Three-index conditions on a few orbitals: HPN⁺, (10e, 9o)

The model geometry is linear, with these bond lengths in Å: P–N 1.49; P–H 1.44. H is the Coulomb Hamiltonian of 10 electrons in the 9 natural orbitals of a ¹A₁ CASSCF/cc-pVTZ solution, with 6 inner orbitals (4 a₁, 1 b₁, 1 b₂) kept full. This finite model is defined by its integrals in double precision, and its lower bounds say nothing about the continuum.

Orbitals (C2v labels; main atomic weights):
1 (a₁): mainly s (σ); N 2s 66%, P 3s 21%
2 (a₁): σ(P–H); P 3p 30%, P 3s 28%, H 1s 26%
3 (a₁): σ(P–N); N 2p 60%, P 3p 11%
4 (b₁), 5 (b₂): π(P–N); N 2p 53%, P 3p 45%
6 (b₁), 7 (b₂): π*(P–N); P 3p 52%, N 2p 46%
8 (a₁): σ*(P–N, P–H); P 3s 34%, N 2p 29%, H 1s 26%
9 (a₁): σ*(P–N, P–H); P 3p 49%, H 1s 26%

The determinant Φ with occupations |222220000⟩ lies at −395.3174 hartree. E is H's lowest singlet eigenvalue, in millihartree (mEh) from there, and −E will be called the correlation energy. On which orbitals must T1 and T2′ be imposed to mend the DQG lower bound?

Energy bounds are rounded outwards (lower ones down, upper ones up). The gaps and percentages that follow come from the printed numbers.

⟨H⟩ is linear in the one- and two-electron density matrices (the moments), so its minimum under conditions that every state obeys is a lower bound, here certified in interval arithmetic. The minimizing moments are called the optimum. With annihilators a, occupations n = a†a and their total N, ⟨B†B⟩ ≥ 0 for any linear combination B of monomials aa (D), a†a† (Q) or a†a (G). For aaa (T1) or a†aa (T2), the three-electron terms cancel in ⟨B†B + BB†⟩ ≥ 0. T2′ is ⟨B†B + CC†⟩ ≥ 0, where C is of type a†aa and B adds single annihilators to it. The moments are spin-invariant, and obey the sum rules ⟨X(N − 10)⟩ = ⟨XS_z⟩ = 0 for X = 1 or a†a.

Full CI (1,436 ¹A₁ functions) gives a state Ψ with the leading weights |222220000⟩ 0.859, |222111100⟩ 0.022, |222022000⟩ 0.021, |222200200⟩ 0.021, |221121010⟩ 0.015, |221210110⟩ 0.015 and occupations 1.989, 1.977, 1.930, 1.899, 1.899, 0.106, 0.106, 0.080, 0.013. Ψ proves E ≤ −192.29 and is numerically exact, so a lower bound's gap to that is its own slack. DQG gives E ≥ −221.3 in 0.2 s, a gap of 29.01 mEh, or 15% of the correlation energy.

Restricted to k orbitals, T1 and T2′ are matrices with one row for each operator, or k(2k² − k + 1) spin-adapted rows. The DQG optimum, with (uncertified) occupations 1.981, 1.962, 1.912, 1.885, 1.885, 0.128, 0.128, 0.098, 0.021, violates them by over 10⁻⁵ on 1 of the 36 pairs, 42 of the 84 triples and 113 of the 126 quadruples of orbitals. An eigenvalue is the least value of a condition's mean square over B with coefficients of norm 1. Each line below adds the conditions on one of the most violated sets to DQG, or on all sets of a size at once, as separate matrices.
orbitals | rows | lowest eigenvalue | E ≥ | DQG gap closed
{2,3} | 14 | −0.0029 | −221.3 | 0%
{3,4,7} | 48 | −0.0058 | −221.3 | 0%
{3,5,6} | 48 | −0.0058 | −221.3 | 0%
{1,2,3} | 48 | −0.0054 | −221.1 | 0.7%
{2,3,8,9} | 116 | −0.012 | −220.0 | 4.5%
{2,3,4,7} | 116 | −0.010 | −220.8 | 1.7%
{2,3,5,6} | 116 | −0.010 | −220.8 | 1.7%
{2,3,4,5} | 116 | −0.0080 | −220.6 | 2.4%
all pairs | 504 | – | −221.3 | 0%
all triples | 4032 | – | −220.6 | 2.4%

Now grow the best of those quadruples, 2 [σ(P–H)], 3 [σ(P–N)] and 8, 9 [σ*(P–N, P–H)], by adding each time the orbital that exposes the lowest eigenvalue. The DQG optimum violates T1 on the set. Take B₁ = a₉↑a₈↑a₃↑ and B₂ = a₉↑a₈↑a₂↑ (braces are anticommutators).
rounded mean of | Ψ | DQG
{B₁†, B₁} = n₃↑n₈↑n₉↑ + (1−n₃↑)(1−n₈↑)(1−n₉↑) = 1 − n₃↑ − n₈↑ − n₉↑ + n₃↑n₈↑ + n₃↑n₉↑ + n₈↑n₉↑ | 0.0057 | 0.0062
{B₂†, B₂} = n₂↑n₈↑n₉↑ + (1−n₂↑)(1−n₈↑)(1−n₉↑) | 0.0036 | 0.0019
{B₁†, B₂} = [n₈↑n₉↑ − (1−n₈↑)(1−n₉↑)]a†₃↑a₂↑ = −(1 − n₈↑ − n₉↑)a†₃↑a₂↑ | −0.0040 | −0.0061
In the last column the cross term's size exceeds the Cauchy–Schwarz limit √(0.0062×0.0019) = 0.0034. For B = B₁ + B₂, ⟨B†B + BB†⟩ = 0.0062 + 0.0019 − 2×0.0061 = −0.0041, against 0.0013 in Ψ.
The DQG optimum violates T2′ on the set. Take B₁ = a†₃↓a₉↓a₂↑ and B₂ = a†₂↓a₉↓a₂↑.
rounded mean of | Ψ | DQG
{B₁†, B₁} = n₂↑(1−n₃↓)n₉↓ + (1−n₂↑)n₃↓(1−n₉↓) = n₃↓ − n₂↑n₃↓ + n₂↑n₉↓ − n₃↓n₉↓ | 0.0090 | 0.0062
{B₂†, B₂} = n₂↑(1−n₂↓)n₉↓ + (1−n₂↑)n₂↓(1−n₉↓) | 0.0061 | 0.0027
{B₁†, B₂} = −[n₂↑n₉↓ − (1−n₂↑)(1−n₉↓)]a†₂↓a₃↓ = (1 − n₂↑ − n₉↓)a†₂↓a₃↓ | 0.0003 | 0.0046
In the last column the cross term's size exceeds the Cauchy–Schwarz limit √(0.0062×0.0027) = 0.0041. For B = 2B₁ − 3B₂, ⟨B†B + BB†⟩ = 4×0.0062 + 9×0.0027 − 12×0.0046 = −0.0061, against 0.0873 in Ψ. With 116 rows on {2,3,8,9} (0.2 s), E ≥ −220.0: 4.5% of the DQG gap is closed.

Adding orbital 1, 4, 5, 6 or 7 would expose an eigenvalue of −0.0076, −0.0011, −0.0011, −0.00070 or −0.00070, so 1 [mainly s (σ)] is next. The previous optimum violates T1 on the enlarged set. Take B₁ = a₃↑a₂↑a₁↓, B₂ = a₉↑a₈↑a₂↓ and B₃ = a₉↑a₈↑a₁↓, with {B₁†, B₂} = 0.
rounded mean of | Ψ | optimum
{B₁†, B₁} = n₁↓n₂↑n₃↑ + (1−n₁↓)(1−n₂↑)(1−n₃↑) = 1 − n₁↓ − n₂↑ − n₃↑ + n₁↓n₂↑ + n₁↓n₃↑ + n₂↑n₃↑ | 0.9506 | 0.9399
{B₂†, B₂} = n₂↓n₈↑n₉↑ + (1−n₂↓)(1−n₈↑)(1−n₉↑) | 0.0044 | 0.0053
{B₃†, B₃} = n₁↓n₈↑n₉↑ + (1−n₁↓)(1−n₈↑)(1−n₉↑) | 0.0033 | 0.0012
{B₁†, B₃} = [n₁↓ + (1−n₁↓)]a†₂↑a†₃↑a₉↑a₈↑ = a†₂↑a†₃↑a₉↑a₈↑ | −0.0185 | −0.0288
{B₂†, B₃} = [n₈↑n₉↑ − (1−n₈↑)(1−n₉↑)]a†₂↓a₁↓ = −(1 − n₈↑ − n₉↑)a†₂↓a₁↓ | −0.0019 | −0.0024
For B = B₁ + 9B₂ + 21B₃, the last column gives ⟨B†B + BB†⟩ = 0.9399 + 81×0.0053 + 441×0.0012 − 42×0.0288 − 378×0.0024 = −0.2184, against 1.2671 in Ψ.
The previous optimum violates T2′ on the enlarged set. Take B₁ = a†₁↓a₉↑a₈↑, B₂ = a†₂↓a₃↑a₁↑, B₃ = a†₁↓a₃↑a₂↑ and B₄ = a†₁↓a₃↑a₁↑, with {B₁†, B₂} = 0.
rounded mean of | Ψ | optimum
{B₁†, B₁} = (1−n₁↓)n₈↑n₉↑ + n₁↓(1−n₈↑)(1−n₉↑) = n₁↓ − n₁↓n₈↑ − n₁↓n₉↑ + n₈↑n₉↑ | 0.95151 | 0.94874
{B₂†, B₂} = n₁↑(1−n₂↓)n₃↑ + (1−n₁↑)n₂↓(1−n₃↑) | 0.00850 | 0.01053
{B₃†, B₃} = (1−n₁↓)n₂↑n₃↑ + n₁↓(1−n₂↑)(1−n₃↑) | 0.00415 | 0.00401
{B₄†, B₄} = n₁↑(1−n₁↓)n₃↑ + (1−n₁↑)n₁↓(1−n₃↑) | 0.00275 | 0.00201
{B₁†, B₃} = [(1−n₁↓) + n₁↓]a†₈↑a†₉↑a₃↑a₂↑ = a†₈↑a†₉↑a₃↑a₂↑ | −0.01850 | −0.02882
{B₁†, B₄} = [(1−n₁↓) + n₁↓]a†₈↑a†₉↑a₃↑a₁↑ = a†₈↑a†₉↑a₃↑a₁↑ | 0.00858 | 0.01336
{B₂†, B₃} = −[n₃↑ + (1−n₃↑)]a†₁↑a†₁↓a₂↓a₂↑ = −a†₁↑a†₁↓a₂↓a₂↑ | −0.00199 | −0.00514
{B₂†, B₄} = −[n₁↑n₃↑ − (1−n₁↑)(1−n₃↑)]a†₁↓a₂↓ = (1 − n₁↑ − n₃↑)a†₁↓a₂↓ | 0.00060 | 0.00047
{B₃†, B₄} = [(1−n₁↓)n₃↑ − n₁↓(1−n₃↑)]a†₂↑a₁↑ = −(n₁↓ − n₃↑)a†₂↑a₁↑ | 0.00013 | 0.00155
For B = B₁ + 7B₂ + 15B₃ − 12B₄, the last column gives ⟨B†B + BB†⟩ = 0.94874 + 49×0.01053 + 225×0.00401 + 144×0.00201 − 30×0.02882 − 24×0.01336 − 210×0.00514 − 168×0.00047 − 360×0.00155 = −0.24520, against 1.37134 in Ψ. With 230 rows on {1,2,3,8,9} (0.5 s), E ≥ −215.5: 20% of the DQG gap is closed.

Adding orbital 4, 5, 6 or 7 would expose an eigenvalue of −0.0023, −0.0023, −0.0014 or −0.0014, so 4 [π(P–N)] is next. With 402 rows on {1,2,3,4,8,9} (0.7 s), E ≥ −215.0: 22% of the DQG gap is closed.

Adding orbital 5, 6 or 7 would expose an eigenvalue of −0.0095, −0.016 or −0.0098, so 6 [π*(P–N)] is next. The previous optimum violates T1 on the enlarged set. Take B₁ = a₆↑a₃↓a₃↑ and B₂ = a₆↑a₄↓a₄↑.
rounded mean of | Ψ | optimum
{B₁†, B₁} = n₃↑n₃↓n₆↑ + (1−n₃↑)(1−n₃↓)(1−n₆↑) = 1 − n₃↑ − n₃↓ − n₆↑ + n₃↑n₃↓ + n₃↑n₆↑ + n₃↓n₆↑ | 0.0495 | 0.0507
{B₂†, B₂} = n₄↑n₄↓n₆↑ + (1−n₄↑)(1−n₄↓)(1−n₆↑) | 0.0047 | 0.0002
{B₁†, B₂} = [n₆↑ + (1−n₆↑)]a†₃↑a†₃↓a₄↓a₄↑ = a†₃↑a†₃↓a₄↓a₄↑ | 0.0078 | 0.0093
In the last column the cross term's size exceeds the Cauchy–Schwarz limit √(0.0507×0.0002) = 0.0032. For B = B₁ − 4B₂, ⟨B†B + BB†⟩ = 0.0507 + 16×0.0002 − 8×0.0093 = −0.0205, against 0.0623 in Ψ. With 644 rows on {1,2,3,4,6,8,9} (1.4 s), E ≥ −209.08: 42% of the DQG gap is closed.

Adding orbital 5 or 7 would expose an eigenvalue of −0.010 or −0.0079, so 5 [π(P–N)] is next. The previous optimum violates T2′ on the enlarged set. Take B₁ = a†₃↓a₄↑a₃↑, B₂ = a†₅↓a₅↑a₄↑ and B₃ = a†₆↓a₆↑a₄↑.
rounded mean of | Ψ | optimum
{B₁†, B₁} = n₃↑(1−n₃↓)n₄↑ + (1−n₃↑)n₃↓(1−n₄↑) = n₃↓ − n₃↑n₃↓ + n₃↑n₄↑ − n₃↓n₄↑ | 0.0157 | 0.0184
{B₂†, B₂} = n₄↑n₅↑(1−n₅↓) + (1−n₄↑)(1−n₅↑)n₅↓ | 0.0147 | 0.0140
{B₃†, B₃} = n₄↑n₆↑(1−n₆↓) + (1−n₄↑)(1−n₆↑)n₆↓ | 0.0089 | 0.0088
{B₁†, B₂} = −[n₄↑ + (1−n₄↑)]a†₃↑a†₅↓a₅↑a₃↓ = −a†₃↑a†₅↓a₅↑a₃↓ | 0.0054 | 0.0099
{B₁†, B₃} = −[n₄↑ + (1−n₄↑)]a†₃↑a†₆↓a₆↑a₃↓ = −a†₃↑a†₆↓a₆↑a₃↓ | −0.0028 | −0.0046
{B₂†, B₃} = [n₄↑ + (1−n₄↑)]a†₅↑a†₆↓a₆↑a₅↓ = a†₅↑a†₆↓a₆↑a₅↓ | 0.0038 | 0.0078
For B = B₁ − B₂ + B₃, the last column gives ⟨B†B + BB†⟩ = 0.0184 + 0.0140 + 0.0088 − 2×0.0099 − 2×0.0046 − 2×0.0078 = −0.0034, against 0.0153 in Ψ. With 968 rows on {1,2,3,4,5,6,8,9} (2.2 s), E ≥ −205.90: 53% of the DQG gap is closed.

Orbital 7 [π*(P–N)] comes last. With 1,386 rows on {1,2,3,4,5,6,7,8,9} (3.5 s), E ≥ −194.61: 92% of the DQG gap is closed, and 2.32 mEh (1.2% of the correlation energy) is left.

Leaving one orbital out loses part of the full gain, from DQG to T1 and T2′ on all orbitals:
orbital | occupation in Ψ | E ≥ | share of the full gain lost
1 [mainly s (σ)] | 1.989 | −210.22 | 58%
2 [σ(P–H)] | 1.977 | −212.6 | 67%
3 [σ(P–N)] | 1.930 | −212.5 | 67%
4 [π(P–N)] | 1.899 | −206.20 | 43%
5 [π(P–N)] | 1.899 | −206.20 | 43%
6 [π*(P–N)] | 0.106 | −205.90 | 42%
7 [π*(P–N)] | 0.106 | −205.90 | 42%
8 [σ*(P–N, P–H)] | 0.080 | −209.92 | 57%
9 [σ*(P–N, P–H)] | 0.013 | −207.22 | 47%

So 8 of the 9 orbitals, with 70% of the rows, bring 58% of what all 9 gain.